Sums of squares for a spin-½ chain with XXZ and X terms

Each site n ∈ ℤ has a spin ½, with Pauli matrices Xₙ, Yₙ, Zₙ, and

H = Σₙ [XₙXₙ₊₁Zₙ₊₂ − 0.5 Xₙ].

Bound the ground-state energy per site, e, by writing H as a constant plus squares.

Bounds are rounded outwards (lower ones down, upper ones up), but values after ≈ are rounded to the nearest. Gaps come from the printed numbers.

Term by term, e ≥ −1.5. Anticommuting terms do better, with a term shared among its translates where that helps: ((1/3)X₁X₂Z₃ + (1/3)X₂X₃Z₄ + (1/3)X₃X₄Z₅)² = 1/3, which leaves −0.5X₁, so e ≥ −0.5 − √(1/3) ≥ −1.078.

A square A†A has a nonnegative mean, and a Pauli string's lies in [−1, 1]. Write ≃ for equality once summed over translates.
A = 8 − 4X₃ + X₂Z₃ + X₁Z₃ + 3X₁X₂Z₃ + 2X₂X₃Z₄ + 2X₃X₄Z₅ has A†A = 99 + 6X₁ + 6X₂ − 64X₃ + 2X₁X₂ + 16X₂Z₃ − 16X₄Z₅ + 16X₁Z₃ − 16X₂Z₄ + 48X₁X₂Z₃ + 32X₂X₃Z₄ + 32X₃X₄Z₅ ≃ 99 − 52X₁ + 2X₁X₂ + 112X₁X₂Z₃.
The summand of H is then ≃ (1/112) A†A − 99/112 − (1/28) X₁ − (1/56) X₁X₂, so e ≥ −99/112 − 1/28 − 1/56 = −15/16 ≈ −0.9375.

A better choice:
B = 12 − 6X₃ + 3X₂Z₃ + 4X₁X₂Z₃ + 3X₂X₃Z₄ + 3X₃X₄Z₅ has B†B = 223 + 24X₁ − 144X₃ + 72X₂Z₃ − 36X₄Z₅ − 36X₂Z₄ + 96X₁X₂Z₃ + 72X₂X₃Z₄ + 72X₃X₄Z₅ ≃ 223 − 120X₁ + 36X₁Z₂ − 36X₁Z₃ + 240X₁X₂Z₃.
C = 12 − 6X₃ + 3X₁Z₃ + 4X₁X₂Z₃ + 3X₂X₃Z₄ + 3X₃X₄Z₅ has C†C = 223 + 24X₂ − 144X₃ − 36X₄Z₅ + 72X₁Z₃ − 36X₂Z₄ + 96X₁X₂Z₃ + 72X₂X₃Z₄ + 72X₃X₄Z₅ ≃ 223 − 120X₁ − 36X₁Z₂ + 36X₁Z₃ + 240X₁X₂Z₃.
The summand of H is then ≃ (1/480) B†B + (1/480) C†C − 223/240, so e ≥ −223/240 ≈ −0.9292.

Matrix-product states of bond dimension χ give e ≤ −0.853 (χ = 2), −0.8729 (χ = 4) and −0.8732 (χ = 8 to 32). From its unrounded means, the best has ⟨B†B⟩ = 13.65 and ⟨C†C⟩ = 13.2. With their weights these contribute 0.0284 + 0.0275 = 0.0559, which up to rounding is its excess over −223/240. The best product state found has −0.8082, which puts the correlation energy at about 0.0650. Gaps to −0.8732 below are fractions of that.

A semidefinite program finds the best squares built from all strings, of limited length, in a window of sites, with leftover terms of H bounded by their size:

most factors | most sites spanned | window | strings | e ≥ | gap | time
1 | 1 | 4 | 13 | −1.5 | 964% | 0.01 s
1 | 1 | 12 | 37 | −1.5 | 964% | 0.02 s
2 | 2 | 4 | 40 | −0.956 | 127% | 0.02 s
2 | 2 | 10 | 112 | −0.937 | 98% | 0.3 s
2 | 3 | 6 | 100 | −0.885 | 18% | 0.2 s
3 | 3 | 4 | 112 | −0.953 | 123% | 0.1 s
3 | 3 | 6 | 208 | −0.8784 | 8.0% | 2 s
2 | 3 | 10 | 184 | −0.8808 | 12% | 2 s

So −0.8784 ≤ e ≤ −0.8732. The lower bound comes from the row (3, 3, 6), by a separate certificate that is not printed. The row (2, 3, 6) falls from −0.885 to −0.907 when the squares may not use XₙZₙ₊₁ anywhere, −0.900 without XₙZₙ₊₂, −0.899 without Xₙ, −0.895 without XₙYₙ₊₂, −0.890 without YₙZₙ₊₁, −0.889 without XₙYₙ₊₁, −0.888 without XₙXₙ₊₁ and −0.886 without Zₙ. Other strings, which it uses no more than these, were not tested.

uncertified mean | best row's optimum | trial state
XₙXₙ₊₁Zₙ₊₂ | −0.481 | −0.467
Xₙ | 0.795 | 0.813
XₙZₙ₊₁ | −0.444 | −0.451
XₙZₙ₊₂ | −0.463 | −0.457